Critical couplings of the finite-range well (1 − √r)²/r, from Birman–Schwinger traces

In the continuum in three dimensions, H = −∇² − g v(r) (ħ = 1, mass ½), with v(r) = (1 − √r)²/r for r < 1 and v = 0 beyond. Bound states with ℓ = 0 appear at couplings g₁ < g₂ < …. Bound the first two from the sums Tₙ = Σⱼ gⱼ⁻ⁿ, then repeat for ℓ = 1 and for ℓ = 2.

Bounds are rounded outwards (lower ones down, upper ones up). Percentages come from the printed numbers.

At zero energy the radial function is f, with f″ + 2f′/r = −g v f and f(0) = 1. It joins 1/r at r = 1 when the Jost function D(g) = f(1) + f′(1) vanishes. In f = Σ(−g)ⁿfₙ, with f₀ = 1, the step from v fₙ to fₙ₊₁ turns r^p into r^(p+2)/((p + 2)(p + 3)). With D = Σ(−g)ⁿdₙ, so that dₙ₊₁ = ∫₀¹ r v fₙ dr:

v f₀ = 1/r − 2/√r + 1
f₁ = r/2 − 8r^(3/2)/15 + r²/6
d₁ = 1 − 4/3 + 1/2 = 1/6 ≈ 0.1666667
v f₁ = 1/2 − 23√r/15 + 26r/15 − 13r^(3/2)/15 + r²/6
f₂ = r²/12 − 92r^(5/2)/525 + 13r³/90 − 52r^(7/2)/945 + r⁴/120
d₂ = 1/4 − 46/75 + 26/45 − 26/105 + 1/24 = 107/12600 ≈ 0.008492063
v f₂ = r/12 − 359r^(3/2)/1050 + 3643r²/6300 − 2453r^(5/2)/4725 + 1987r³/7560 − 271r^(7/2)/3780 + r⁴/120
f₃ = r³/144 − 718r^(7/2)/33075 + 3643r⁴/126000 − 892r^(9/2)/42525 + 1987r⁵/226800 − 271r^(11/2)/135135 + r⁶/5040
d₃ = 2707/13097700 ≈ 0.0002066775
d₄ ≈ 2.933282×10⁻⁶, d₅ ≈ 2.721740×10⁻⁸, d₆ ≈ 1.778395×10⁻¹⁰

Decimals are shown rounded, and later steps use unrounded values. D is the determinant Π(1 − g/gⱼ) of a positive kernel, so T₁ = d₁, T₂ = d₁T₁ − 2d₂, and so on by Newton's identities:

T₂ = 1/36 − 107/6300 = 17/1575 ≈ 0.01079365
T₃ = 17/9450 − 107/75600 + 2707/4365900 = 17527/17463600 ≈ 0.001003630
T₄ ≈ 0.000167271735 − 0.000091660368 + 0.000034446251 − 0.000011733128 ≈ 0.00009832449
T₅ ≈ 9.742533×10⁻⁶, T₆ ≈ 9.680140×10⁻⁷

Positivity means Tₙ^(−1/n) < g₁ < Tₙ₋₁/Tₙ. By Bonferroni's inequalities, the first zero of D cut off at order n is a lower bound for odd n and an upper one for even n. A validated node count gives 10.054889 < g₁ < 10.054890, and brackets give each printed bound's relative error, from the middle of that interval.

n | Tₙ^(−1/n) | Tₙ₋₁/Tₙ | zero at order n
1 | 6.0 (40%) | none | 6.0 (40%)
2 | 9.62 (4.3%) | 15.5 (54%) | none
3 | 9.987 (0.68%) | 10.76 (7.0%) | 9.59 (4.6%)
4 | 10.042 (0.13%) | 10.21 (1.5%) | 10.112 (0.57%)
5 | 10.0523 (0.026%) | 10.093 (0.38%) | 10.0512 (0.037%)
6 | 10.05432 (0.0057%) | 10.0645 (0.096%) | 10.05508 (0.0019%)

Four traces also define a 2×2 Ritz problem, (T₁ − gT₂)(T₃ − gT₄) = (T₂ − gT₃)², or g² − 102.8507g + 940.0555 = 0. Its roots G₁ ≈ 10.1396 and G₂ ≈ 92.711 give g₁ ≤ 10.140, 1.8 times closer than T₃/T₄, and g₂ ≤ 92.8. Taking G₂⁻⁴ ≈ 1.35×10⁻⁸ out of T₄ raises that trace's bound from 10.04233 to g₁ ≥ 10.04267, which removes 2.7% of its error. Taking G₁⁻² ≈ 0.0097265 out of T₂ gives g₂ ≥ 30.6, which is 20% below the node count's g₂ ≈ 38.201.

For ℓ = 1, the divisor is (p + 2)(p + 5) and D = f(1) + f′(1)/3:
v f₀ = 1/r − 2/√r + 1
f₁ = r/4 − 8r^(3/2)/27 + r²/10
d₁ = 1/3 − 4/9 + 1/6 = 1/18 ≈ 0.05555556
v f₁ = 1/4 − 43√r/54 + 509r/540 − 67r^(3/2)/135 + r²/10
f₂ = r²/40 − 86r^(5/2)/1485 + 509r³/9720 − 268r^(7/2)/12285 + r⁴/280
d₂ = 1/24 − 43/405 + 509/4860 − 134/2835 + 1/120 = 11/8505 ≈ 0.001293357
d₃ = 1291/75057840, d₄ ≈ 1.496614×10⁻⁷
T₂ = 1/324 − 22/8505 = 17/34020 ≈ 0.0004997061
T₃ = 17/612360 − 11/153090 + 1291/25019280 = 263/35026992 ≈ 7.508495×10⁻⁶
T₄ ≈ 4.171386×10⁻⁷ − 6.462982×10⁻⁷ + 9.555594×10⁻⁷ − 5.986455×10⁻⁷ ≈ 1.277543×10⁻⁷
Then g² − 448.3223g + 22437.76 = 0, so 52.8 ≤ g₁ ≤ 57.4 and, from T₃, 76 ≤ g₂ ≤ 391.

For ℓ = 2, the divisor is (p + 2)(p + 7) and D = f(1) + f′(1)/5:
v f₀ = 1/r − 2/√r + 1
f₁ = r/6 − 8r^(3/2)/39 + r²/14
d₁ = 1/5 − 4/15 + 1/10 = 1/30 ≈ 0.03333333
v f₁ = 1/6 − 7√r/13 + 59r/91 − 95r^(3/2)/273 + r²/14
f₂ = r²/84 − 28r^(5/2)/975 + 59r³/2184 − 380r^(7/2)/32487 + r⁴/504
d₂ = 1/60 − 14/325 + 59/1365 − 38/1911 + 1/280 = 191/382200 ≈ 0.0004997384
d₃ = 58243/12864852000, d₄ ≈ 2.807563×10⁻⁸
T₂ = 1/900 − 191/191100 = 16/143325 ≈ 0.0001116344
T₃ = 8/2149875 − 191/11466000 + 58243/4288284000 = 8299/12864852000 ≈ 6.450910×10⁻⁷
T₄ ≈ 2.15030327×10⁻⁸ − 5.57879903×10⁻⁸ + 1.509098848×10⁻⁷ − 1.123025231×10⁻⁷ ≈ 4.322404×10⁻⁹
Then g² − 1085.547g + 136184.0 = 0, so 123.3 ≤ g₁ ≤ 145 and, from T₄, 148 ≤ g₂ ≤ 941.

In these two cases node counts give g₁ ≈ 53.922 and 129.48, and g₂ ≈ 105.30 and 203.77, so g₂/g₁ goes from 3.80 to 1.95 and 1.57. Bargmann's 1/T₁ now falls short of g₁ by 67% and 77%, and T₂^(−1/2) by 17% and 27%. Since 92.8 < 123.3, the second ℓ = 0 level binds before the first ℓ = 2 level.